Raising a lower bound for paired electrons, a few operators at a time: 4 electrons in 4 orbitals of borirene

Borirene (C₂H₃B, SMILES B1C=C1, with its heavy atoms numbered from the left). Bond lengths in Å: B–C2, B–C3 1.48; C2–C3 1.35; C3–H6 1.07. We keep 4 electrons in 4 localized RHF/cc-pVDZ orbitals, and freeze the other 16. Filled in the mean field: 1 = σ(C3–H6), 2 = π(B–C2–C3). Empty: 3 = π*(C2–C3), 4 = σ*(C3–H6).

We keep only the states in which every orbital is empty or holds a pair (seniority zero), so that each orbital is a pseudospin. Let b_p remove the pair from orbital p, and n_p = b_p†b_p. Operators on different orbitals commute, b_p b_p = 0 and b_p b_p† = 1 − n_p. Then H = Σ ε_p n_p + Σ_(p<q) [V_pq n_p n_q + K_pq (b_p†b_q + b_q†b_p)], where ε is the energy of a pair, V the repulsion of two pairs and K the exchange integral. It is defined by these rounded values, in millihartree, and any others are zero.
ε1 = −3487, ε2 = −2615, ε3 = −2069, ε4 = −1647
V12 = 1339, V13 = 1530, V14 = 2306, V23 = 1528, V24 = 1342, V34 = 1532
K12 = 14, K13 = 29, K14 = 154, K23 = 114, K24 = 9, K34 = 19

E₀ is the lowest energy of this H for 2 pairs. Leaving out states can only raise the energy, so a lower bound for this H is not one for the whole active space. ⟨H⟩ is linear in the moments, the expectation values of normal-ordered products. As H is real, we can take the state to be real, so that a product and its adjoint have the same moment. Minimizing ⟨H⟩ over all values of the moments that meet a chosen set of necessary conditions is a semidefinite program, and gives a lower bound (the moment or sum-of-squares hierarchy, or bootstrap).

The conditions that we impose are:
- Products of occupations have the moments of some probability distribution over determinants with 2 pairs. Any other moment has the box bounds ±0.5.
- The square O†O has ⟨O†O⟩ ≥ 0 for every real combination O of the operators in a chosen basis, so that their moment matrix ⟨A†B⟩ is positive semidefinite. The basis can hold products of b, b† and n on up to two orbitals. The matrix has a block for each change in the number of pairs: b (with nb), b† (with nb†), b†b (with 1, n and nn), bb and b†b†. A moment enters the program when it first appears in H or in a condition, so a larger basis can bring new unknowns. So we test a candidate on the known part of its matrix, leaving out the operators whose products with it are new moments.

This H is small enough to diagonalize, so we do that first. To make a trial state, we take the main kets of the exact lowest state, and optimize and round their amplitudes. This trial state, which we don't normalize, gives an upper bound. Its kets list the orbitals that hold a pair.
ψ = 200|1 2⟩ − 30|1 3⟩ − 17|2 4⟩ − 3|2 3⟩ + 3|3 4⟩
Its energy is U ≈ −4793.370, and its correlation energy, counted from its first ket, is 30. The orbitals hold 1.99, 1.96, 0.04 and 0.01 electrons. By the gap we mean U minus the lower bound, and by a gain or loss a rise or fall of the lower bound. We also use E₀ to judge our progress and decide when to stop.

We start with these operators in the basis:
Block b†: b1†, b2†, b3†, b4†
The bound is then −4810.44.

At each step we look for single operators or small groups that would rule out the current minimizer, and shortlist them, mainly by cheap estimates that use ψ. We try each candidate by solving again, and keep the one that raises the bound most per operator. Those that we show or work through are picked afterwards: the winner, and a sample that favours large gains and violations. Choices are made before rounding, and ties or very near ties are broken arbitrarily. Gains, losses and computed bounds follow from the rounded gaps, so a very small gain or loss shows as zero. Moments, matrix entries, weights and other diagnostics are each rounded from unrounded values, so they can disagree in the last digits, or show as zero when small. Numbers are computed in floating point unless they are called proved. Proved bounds are rounded outwards, and the windows between them come from the printed numbers, as do percentages. By the minimizer we mean the optimal moments, taken near their analytic centre if they aren't unique.

The dual solution is a certificate: it writes ⟨H⟩ as the bound plus nonnegative terms, such as weighted squares. A term's slack is its value in ψ, so the slacks add up to the gap and show where the bound, or ψ, falls short. In a tight certificate, an operator's square can therefore have a large weight only if the operator nearly annihilates ψ. A certificate's split into squares isn't unique, so squares that we quote in different places can come from different splits.

Step 1. The gap is 17.07. We try 22 candidates, and show 7.
Terms with most slack, taking at most one from each block: 30(0.5 + ⟨b3†b4⟩) has 15.1.
(a) The minimizer has ⟨b3†b4⟩ = −0.5 (0.00 in ψ; coefficient 38 in ⟨H⟩, counting every term with this moment), ⟨n3⟩ = 0.03, ⟨n4⟩ = 0 and ⟨n3n4⟩ = 0. For O = n3b4† + n4b3†,
⟨O†O⟩ = [⟨n3⟩ − ⟨n3n4⟩] + [⟨n4⟩ − ⟨n3n4⟩] + 2⟨b3†b4⟩ = 0.03 + 0.00 − 1.00 = −0.97, against 0.03 in ψ.
Adding n3b4† and n4b3† would bring in 4 new moments, and constrain ⟨b3†b4⟩, whose box-bound term has slack 15.1. They gain 15.07, and separately they gain 9.71 and 14.12.
(b) For O = n4b3† + 0.4 b4†,
⟨O†O⟩ = [⟨n4⟩ − ⟨n3n4⟩] + 0.16[1 − ⟨n4⟩] + 0.8⟨b3†b4⟩ = 0.00 + 0.16 − 0.40 = −0.24, against 0.17 in ψ.
Adding n4b3† would bring in the new moments ⟨n4b1†b3⟩ and ⟨n4b2†b3⟩, and constrain ⟨b3†b4⟩, whose box-bound term has slack 15.1. It gains 14.12.
Gains from other candidates: the constant, n3 and b3†b4 → 15.07; the constant, b3†b4 and b4†b3 → 14.23; the constant and b4†b3 → 9.61; n3 and b3†b4 → 15.07; b3 and b4 → 15.07.
We keep n4b3†. The new certificate has n4b3† in the square of n4b3† + 0.06 b4†, with weight 234, and its cross terms with n4b3† supply 30 of the coefficient 38 of ⟨b3†b4⟩ in ⟨H⟩.

If a square averages to −v at the minimizer, forcing it up to zero should raise the bound by about kv²/2, where k is its stiffness. A new operator often gains more than that, since it allows other squares too. One extra solve gives the stiffness of every square: 1/k = gᵀ(∇²Φ)⁻¹g, where g is the gradient of that average with respect to the independent moments, and Φ = −μ Σ log det is the interior-point solver's barrier, summed over the blocks and scalar inequalities, at the central path's point with μ = gap/200. These estimates can be a poor guide, so we leave them out at steps where box bounds account for much of the gap, and out of a step's table, or its set of worked examples, if that has an estimate far above the gap.

Step 2. The gap is 2.945. We try 22 candidates, and show 11.
Terms with most slack: the square of n4b3† + 0.53 b1† + 0.15 b2† + 0.12 b4† + … with weight 223 has 2.8.
(a) The minimizer has ⟨n4b1†b3⟩ = 0.0060 (0.000 in ψ; coefficient 0 in ⟨H⟩), ⟨n1n4⟩ = 0 and ⟨n3n4⟩ = 0. For O = n4b1 − n4b3,
⟨O†O⟩ = ⟨n1n4⟩ + ⟨n3n4⟩ − 2⟨n4b1†b3⟩ = 0.0000 + 0.0000 − 0.0120 = −0.0120, against 0.0002 in ψ.
Adding n4b1 and n4b3 would give the enlarged matrix the lowest eigenvalue −0.0060, whose eigenvector's square has stiffness 54000, which suggests a gain of 1.0. They gain 0.974.
(b) The minimizer has ⟨b3†b4⟩ = −0.064 (0.00 in ψ; coefficient 38 in ⟨H⟩), ⟨n3⟩ = 0.03 and ⟨n4⟩ = 0.00. For O = n4b3† + 0.8 n3b4†,
⟨O†O⟩ = [⟨n4⟩ − ⟨n3n4⟩] + 0.64[⟨n3⟩ − ⟨n3n4⟩] + 1.6⟨b3†b4⟩ = 0.000 + 0.019 − 0.102 = −0.083, against 0.023 in ψ.
Adding n3b4† would bring in the new moments ⟨n3b1†b4⟩ and ⟨n3b2†b4⟩, and give eigenvalue −0.052 and stiffness 440, so we expect 0.59. It gains 0.943.
(c) The minimizer has ⟨n1⟩ = 0.9910, ⟨n3⟩ = 0.0269, ⟨n4⟩ = 0.0041, ⟨n1n3⟩ = 0.0220, ⟨n1n4⟩ = 0, ⟨n3n4⟩ = 0 and ⟨n1n3n4⟩ = 0. For O = n4b3† − 0.6 b1† − 0.6 b3† + 0.6 n1b3†,
⟨O†O⟩ = [⟨n4⟩ − ⟨n3n4⟩] + 0.36[1 − ⟨n1⟩] + 0.36[1 − ⟨n3⟩] + 0.36[⟨n1⟩ − ⟨n1n3⟩] − 1.2⟨n4b1†b3⟩ − 1.2[⟨n4⟩ − ⟨n3n4⟩] + 1.2[⟨n1n4⟩ − ⟨n1n3n4⟩] − 0.72[⟨n1⟩ − ⟨n1n3⟩] = 0.7065 (diagonal) − 0.7098 (cross terms) = −0.0033, against 0.0038 in ψ.
Adding n1b3† would bring in the new moments ⟨n1b2†b3⟩ and ⟨n1b3†b4⟩, and give eigenvalue −0.0016 and stiffness 280000, so we expect 0.36. It gains 0.783.
Gains from other candidates: the constant, b1†b4 and b4†b3 → 1.593; n1 and b1†b4 → 0.167; b1†b3, b4†b1 and n4 → 2.269; b1†b3 and n1n4 → 0.778; n3 and b3†b4 → 0.943; b4†b1, b4†b3 and n4 → 2.806; b1, b3 and b4 → 2.799; b1b4 and b3b4 → 0.974.
We keep n3b4†.

Step 3. The gap is 2.002. We try 22 candidates, and show 6.
Terms with most slack: the square of n4b3† + 0.23 b1† + 0.06 n3b4† − 0.06 b2† + … with weight 232 has 1.7.
The minimizer has ⟨n3⟩ = 0.0313 (0.022 in ψ), ⟨n1⟩ = 0.9908, ⟨n4⟩ = 0.00, ⟨n1n3⟩ = 0.0222, ⟨b1†b4⟩ = −0.095 and ⟨n3b1†b4⟩ = −0.003. For O = b1† − 0.6 n3b1† + 0.1 b4†,
⟨O†O⟩ = [1 − ⟨n1⟩] + 0.36[⟨n3⟩ − ⟨n1n3⟩] + 0.01[1 − ⟨n4⟩] − 1.2[⟨n3⟩ − ⟨n1n3⟩] + 0.2⟨b1†b4⟩ − 0.12⟨n3b1†b4⟩ = 0.0092 + 0.0033 + 0.0100 − 0.0109 − 0.0190 + 0.0004 = −0.0070, against 0.00033 in ψ.
Adding n3b1† would bring in the new moment ⟨n3b1†b2⟩, and give eigenvalue −0.0052 and stiffness 230000, so we expect 3.1, except that a gain can't exceed the gap. It gains 1.427.
Other candidates:
add | lowest eigenvector of the enlarged matrix | eigenvalue −v | eigenvector's square in ψ | k | kv²/2 | gain
1, b1†b4 | b1†b4 + 0.09 | −0.0088 | 0.00014 | 81000 | 3.1 | 1.449
b3†b1, b3†b4 | b3†b4 + 0.09 b3†b1 | −0.0085 | 0.00008 | 86000 | 3.1 | 1.427
b1, b4 | b4 + 0.09 b1 | −0.0088 | 0.00009 | 78000 | 3.0 | 1.460
n4b1† | 0.8 n4b1† + 0.5 b1† + 0.1 b4† + … | −0.014 | 0.0001 | 32000 | 3.1 | 1.460
b1†b3†, b3†b4† | b1†b3† + 0.09 b3†b4† | −0.0085 | 0.00008 | 86000 | 3.1 | 1.427
We keep n4b1†. To see why n4b1† and b4† go together, note that n4b1†|2 4⟩ = b4†|1 2⟩. These kets have amplitudes −17 and 200 in ψ, so they cancel in n4b1† + 0.085 b4†. Its square averages to 0.000006 in ψ, against 0.0072 for n4b1† alone. The new certificate has n4b1† in the square of n4b1† − 0.47 b1† + 0.04 b4† + …, with weight 3444, and its cross terms with n4b1† supply all of the coefficient 308 of ⟨b1†b4⟩ in ⟨H⟩.

In tables, O combines the new operators, and perhaps some already in the basis, so that its square has a negative average at the minimizer.

Step 4. The gap is 0.542. We try 22 candidates, and show 7.
The off-diagonal moments that lower the minimizer's energy most, relative to ψ, are ⟨b3†b4⟩ = −0.013 (0.001 in ψ; coefficient 38 in ⟨H⟩), ⟨b2†b3⟩ = −0.1488 (−0.1468 in ψ; coefficient 228 in ⟨H⟩), ⟨b2†b4⟩ = −0.008 (0.000 in ψ; coefficient 18 in ⟨H⟩) and ⟨b1†b3⟩ = −0.0152 (−0.0146 in ψ; coefficient 58 in ⟨H⟩).
The minimizer has ⟨b3†b4⟩ = −0.013 (0.001 in ψ; coefficient 38 in ⟨H⟩), ⟨n2⟩ = 0.98, ⟨n3⟩ = 0.023, ⟨n4⟩ = 0.007, ⟨b2†b3⟩ = −0.149 and ⟨b2†b4⟩ = −0.008. For O = b3 + 0.8 b4 + 0.2 b2,
⟨O†O⟩ = ⟨n3⟩ + 0.64⟨n4⟩ + 0.04⟨n2⟩ + 1.6⟨b3†b4⟩ + 0.4⟨b2†b3⟩ + 0.32⟨b2†b4⟩ = 0.0230 + 0.0045 + 0.0392 − 0.0208 − 0.0596 − 0.0026 = −0.0163, against 0.0092 in ψ.
Adding b2, b3 and b4 gains 0.372.
Other candidates:
add | O | ⟨O†O⟩ | in ψ | gain
1, b1†b3, n1n4 | b1†b3 − n1n4 + 0.01 | −0.0019 | 0.00025 | 0.209
b3†b1, n3, b3†b4 | b3†b4 + 0.5 n3 + 0.1 b3†b1 | −0.0081 | 0.0056 | 0.366
b3†b2, n3, b3†b4 | n3 + 0.8 b3†b4 + 0.2 b3†b2 | −0.016 | 0.0091 | 0.379
n1b3† | b3† − n1b3† − n4b3† + 0.1 n4b1† | −0.00012 | 0.000072 | 0.220
n3b2† | b2† − n3b2† + 0.01 b4† | −0.00010 | 0.00010 | 0.048
b1b4, b3b4 | b1b4 − b3b4 | −0.0019 | 0.00022 | 0.210
We keep n1b3†. Note that n1b3†|1 2⟩ = b3†|1 2⟩. So this ket of ψ is annihilated by n1b3† − b3†. Its square averages to 0.007 in ψ, against 1.0 for n1b3† alone. The new certificate has n1b3† in the square of b3† − n1b3† − n4b3† + 0.15 n4b1† + …, with weight 1170.

Step 5. The gap is 0.322. We try 22 candidates, and show 9.
Terms with most slack: the square of n4b1† − 0.17 b2† + 0.08 n4b3† + 0.08 b4† + … with weight 1700 has 0.23.
(a) The minimizer has ⟨n3b2†b4⟩ = 0.0012 (−0.0002 in ψ; coefficient 0 in ⟨H⟩), ⟨n4⟩ = 0.0069, ⟨n2n3⟩ = 0.0003 and ⟨n2n4⟩ = 0.0069. For O = b2†b4 − 0.9 n2n3,
⟨O†O⟩ = [⟨n4⟩ − ⟨n2n4⟩] + 0.81⟨n2n3⟩ − 1.8⟨n3b2†b4⟩ = 0.00000 + 0.00024 − 0.00216 = −0.00192, against 0.00079 in ψ.
Adding b2†b4 and n2n3 would give eigenvalue −0.0010 and stiffness 47000, so we expect 0.024. They gain 0.024.
(b) The minimizer has ⟨b3†b4⟩ = −0.009 (0.001 in ψ; coefficient 38 in ⟨H⟩). For A = b1†b3†, B = b1†b4† and C = b3†b4†,
⟨A†A⟩ = 1 − ⟨n1⟩ − ⟨n3⟩ + ⟨n1n3⟩ = 0.007
⟨A†B⟩ = ⟨b3†b4⟩ − ⟨n1b3†b4⟩ = −0.009, ⟨B†B⟩ = 1 − ⟨n1⟩ − ⟨n4⟩ + ⟨n1n4⟩ = 0.000
⟨A†C⟩ = ⟨b1†b4⟩ − ⟨n3b1†b4⟩ = −0.08, ⟨B†C⟩ = ⟨b1†b3⟩ − ⟨n4b1†b3⟩ = −0.02, ⟨C†C⟩ = 1 − ⟨n3⟩ − ⟨n4⟩ + ⟨n3n4⟩ = 0.97
So O = A + B + 0.1C has ⟨O†O⟩ = −0.021, against 0 in ψ.
Adding b1†b3†, b1†b4† and b3†b4† would give eigenvalue −0.011 and stiffness 3900, so we expect 0.24. They gain 0.213.
(c) The minimizer has ⟨b3†b4⟩ = −0.0094 (0.001 in ψ; coefficient 38 in ⟨H⟩), ⟨n1⟩ = 0.9928, ⟨n1n4⟩ = 0, ⟨n3n4⟩ = 0 and ⟨n1b3†b4⟩ = −0.0001. For O = b4† − n1b4† + 0.9 n4b3†,
⟨O†O⟩ = [1 − ⟨n4⟩] + [⟨n1⟩ − ⟨n1n4⟩] + 0.81[⟨n4⟩ − ⟨n3n4⟩] − 2[⟨n1⟩ − ⟨n1n4⟩] + 1.8⟨b3†b4⟩ − 1.8⟨n1b3†b4⟩ = 0.9931 + 0.9928 + 0.0056 − 1.9856 − 0.0169 + 0.0002 = −0.0108, against 0.0081 in ψ.
Adding n1b4† would bring in the new moment ⟨n1b2†b4⟩, and give eigenvalue −0.0055 and stiffness 3400, so we expect 0.051. It gains 0.119.
Gains from other candidates: the constant, b1†b3 and b1†b4 → 0.190; n1, b1†b3 and b1†b4 → 0.208; b4†b1, b4†b3 and n4 → 0.204; b2, b3 and b4 → 0.154; n2b4† and n4b2† → 0.028; b1†b3† and b1†b4† → 0.119.
We keep n1b4†. Note that n1b4†|1 2⟩ = b4†|1 2⟩. So this ket of ψ is annihilated by n1b4† − b4†. Its square averages to less than 0.001 in ψ, against 1.0 for n1b4† alone. The new certificate has n1b4† in the square of n4b1† + 0.64 n1b4† − 0.56 b4† − 0.23 b3† + …, with weight 240, and its cross terms with n1b4† supply all of the coefficient 308 of ⟨b1†b4⟩ in ⟨H⟩.

Step 6. The gap is 0.203. We try 22 candidates, and show 8.
add | eigenvector | −v | in ψ | k | kv²/2 | gain
1, b1†b3, b1†b4 | 0.7 b1†b3 + 0.7 b1†b4 + 0.07 | −0.0028 | 0.00015 | 18000 | 0.071 | 0.073
n1, b1†b3, b1†b4 | 0.7 b1†b3 + 0.7 b1†b4 + 0.07 n1 | −0.0028 | 0.00011 | 18000 | 0.071 | 0.093
b1, b3, b4 | b4 + 0.1 b3 + 0.08 b1 | −0.00041 | 0.00041 | 790000 | 0.066 | 0.083
b2, b3, n1b4 | 0.8 n1b4 + 0.6 b3 + 0.1 b2 | −0.0017 | 0.00016 | 44000 | 0.064 | 0.071
b3, n1b2, n1b4 | 0.8 n1b4 + 0.6 b3 + 0.1 n1b2 | −0.0016 | 0.00024 | 44000 | 0.056 | 0.071
n3b2† | 0.8 b2† − 0.5 n3b2† + 0.03 b3† + … | −0.000062 | 0.000076 | 9200000 | 0.018 | 0.032
b1b4, b2b4 | b1b4 − 0.1 b2b4 | −0.00010 | 0.00010 | 3300000 | 0.017 | 0.032
b1†b3†, b1†b4†, b3†b4† | 0.7 b1†b4† + 0.7 b1†b3† + 0.07 b3†b4† | −0.0027 | <0.00001 | 39000 | 0.14 | 0.094
We keep n3b2†.

Step 7. The gap is 0.171. We try 22 candidates, and show 9.
Terms with most slack: the square of b4† − n1b4† − 0.56 n3b2† − 0.23 n1b3† + … with weight 83 has 0.091.
add | eigenvector | −v | in ψ | k | kv²/2 | gain
1, b1†b3, b1†b4 | 0.7 b1†b3 + 0.7 b1†b4 + 0.07 | −0.0028 | 0.00015 | 24000 | 0.094 | 0.074
n1, b1†b3, b1†b4 | 0.7 b1†b3 + 0.7 b1†b4 + 0.07 n1 | −0.0028 | 0.00011 | 24000 | 0.094 | 0.093
b2, b3, n1b4 | 0.7 n1b4 + 0.7 b3 + 0.1 b2 | −0.0014 | 0.00012 | 45000 | 0.044 | 0.039
n1b2† | 0.6 n1b2† − 0.6 b2† − 0.6 n3b2† − 0.2 b3† + … | −0.00015 | 0.000014 | 12000 | <0.001 | 0.000
n4b2† | 0.8 n4b2† + 0.4 b2† + 0.4 n3b2† + 0.1 b3† + … | −0.00030 | 0.000062 | 2900 | <0.001 | 0.000
b1b2, b1b3, b1b4 | 0.7 b1b4 + 0.7 b1b3 + 0.1 b1b2 | −0.0015 | 0.00002 | 25000 | 0.028 | 0.039
b1b4, b2b4, b3b4 | 0.9 b3b4 − 0.5 b1b4 + 0.2 b2b4 | −0.00022 | <0.000001 | 20000 | <0.001 | 0.023
b1†b2†, b1†b4† | 0.9 b1†b2† − 0.5 b1†b4† | −0.00011 | 0.00040 | 18000 | <0.001 | 0.000
b1†b3†, b1†b4†, b3†b4† | 0.7 b1†b4† + 0.7 b1†b3† + 0.07 b3†b4† | −0.0027 | <0.00001 | 48000 | 0.17 | 0.094
We keep b1†b3†, b1†b4† and b3†b4†. Note that b1†b4†|2 3⟩ = b3†b4†|1 2⟩. These kets have amplitudes −3 and 200 in ψ, so they cancel in b1†b4† + 0.015 b3†b4†. Its square averages to 0 in ψ, against 0.00022 for b1†b4† alone. The new certificate has b3†b4† in the square of b1†b4† + 0.017 b3†b4† + …, with weight 1047, and its cross terms with b3†b4† supply 36 of the coefficient 58 of ⟨b1†b3⟩ in ⟨H⟩.

With 9 operators added, the bound is −4793.447 and the gap is 0.077. We stop here, because little is left to gain in this way.

Gains from completing one block: b†b → 0.039; b → 0.039; b† → 0.000; bb → 0.039; b†b† → 0.000.
Putting every allowed operator into the basis would leave a gap of 0.038.

For a proof in whole numbers, we take the conditions that we chose, and leave out operators or split blocks wherever that loses little. We then search for whole numbers near their sum-of-squares certificate for 10⟨H⟩, by lattice reduction and simulated annealing. Each Gram matrix Z below is given by its lower triangle. It is positive semidefinite, since in Gaussian elimination every pivot is positive, and so Σ Z_AB ⟨A†B⟩ ≥ 0.

n4b1†: 26314
n3b2†: 0 21863
b2†: 0 −14315 14301
b1†: −7964 0 140 7998
b3†: −690 1143 −3 162 4749
n1b3†: 542 −3 3 0 −4573 4572
n4b3†: 392 0 0 −116 −4524 4521 4485
b4†: 1523 −86 90 2 −38 38 16 127
n3b4†: 12 235 −149 3 −150 163 161 0 11
Pivots: 26314, 21863, 4928, 5584, 4558, 0.02, 8.8, 0.05, 2.5

b1†b4†: 8046
b1†b3†: 201 155
b3†b4†: 128 15 3
Pivots: 8046, 150, 0.03

Subtract the averages of all these from 10⟨H⟩. For example, these coefficients of 10⟨H⟩ split as follows:
⟨b1†b2⟩: 280 = 280 (b†)
⟨b1†b3⟩: 580 = 324 (b†) + 256 (b†b†)
⟨b1†b4⟩: 3080 = 3050 (b†) + 30 (b†b†)
⟨b2†b3⟩: 2280 = 2280 (b†)
⟨b2†b4⟩: 180 = 180 (b†)
⟨b3†b4⟩: 380 = −22 (b†) + 402 (b†b†)
The part of the remainder that has only occupations is −35379 − 14097⟨n1⟩ − 11849⟨n2⟩ − 9027⟨n3⟩ − 14117⟨n4⟩ + 13390⟨n1n2⟩ + 10571⟨n1n3⟩ + 16358⟨n1n4⟩ + 8513⟨n2n3⟩ + 13420⟨n2n4⟩ + 10765⟨n3n4⟩ + 9042⟨n1n3n4⟩.
Its values on determinants are −47935 on n1n2, −47932 on n1n3, −47925 on n2n4, −47758 on n3n4, −47742 on n2n3 and −47235 on n1n4.
Every other moment cancels.
So E₀ ≥ −47935/10. The computed bound was −4793.447, so this shorter proof gives up 0.053.

With the trial state, we have proved −4793.500 ≤ E₀ ≤ −4793.369, a window of 0.131, or 0.44% of ψ's correlation energy. Our earlier diagonalization gave E₀ ≈ −4793.408, so the lower bound is off by 0.092 and the upper by 0.039.